Densest packings on the square lattice that avoid given separations

The infinite square lattice consists of the integer points (x, y), with metric R² = x² + y². Each site has an occupation n = 0 or 1. Pairs fall into symmetry classes, and no two particles may form a pair of an excluded class.

class | R² | example | pairs per site
1 | 1 | (0,0) to (1,0) | 2
2 | 2 | (0,0) to (1,1) | 2
3 | 4 | (0,0) to (2,0) | 2
4 | 5 | (0,0) to (2,1) | 4

Bound the greatest density θ of this hard-core gas, over all configurations, when the excluded classes are {1}, {1, 2}, {1, 2, 3} or {1, 2, 3, 4}.

An inequality that holds in every state of a small cluster can be averaged over all the cluster's symmetry images. That makes it a linear constraint on θ = ⟨n⟩ in any configuration, periodic or not. Below, a, b, c, … are the values on a cluster's sites, in order, and brackets give the classes of their pairs.

Excluding {1}.
On the pair a (0,0), b (1,0) [excluded], ⟨(1−a)(1−b)⟩ = 1 − 2θ ≥ 0. Hence θ ≤ 1/2.
With particles only where x + y ≡ 0 mod 2 (2-site √2×√2 cell), θ = 1/2 is attained.

Excluding {1, 2}.
On the right triangle a (0,0), b (1,0), c (0,1) [all pairs excluded], only one particle fits, so 1 − 3θ ≥ 0. Hence θ ≤ 1/3.
On the square a (0,0), b (1,0), c (0,1), d (1,1) [all pairs excluded], only one particle fits, so 1 − 4θ ≥ 0. Hence θ ≤ 1/4.
With particles only at (0,0), with periods (2,0), (0,2) (4-site 2×2 cell), θ = 1/4 is attained.

Excluding {1, 2, 3}.
On the centred square a (0,−1), b (−1,0), c (0,0), d (1,0), e (0,1) [all pairs excluded], only one particle fits, so 1 − 5θ ≥ 0. Hence θ ≤ 1/5.
With particles only where 2x − y ≡ 0 mod 5 (5-site √5×√5 cell), θ = 1/5 is attained.

Excluding {1, 2, 3, 4}.
On a (0,−1), b (1,−1), c (−1,0), d (0,0), e (1,0), f (2,0), g (−1,1), k (0,1), l (1,1), m (0,2), add these lines, whose means follow the arrows:
  −(a + b + c + d + e + g + k + l) → −8θ
  bg − fm → 0, in a further class 5, with R² = 8
Over 17 allowed states the least sum is −1, so 1 − 8θ ≥ 0. Hence θ ≤ 1/8.
With particles only at (0,0), with periods (2,2), (2,−2) (8-site 2√2×2√2 cell), θ = 1/8 is attained.

excluded classes | sites in the largest cluster that the bound uses | upper bound | packing's density | gap relative to that density
{1} | 2 | 1/2 | 1/2 | 0
{1, 2} | 4 | 1/4 | 1/4 | 0
{1, 2, 3} | 5 | 1/5 | 1/5 | 0
{1, 2, 3, 4} | 10 | 1/8 | 1/8 | 0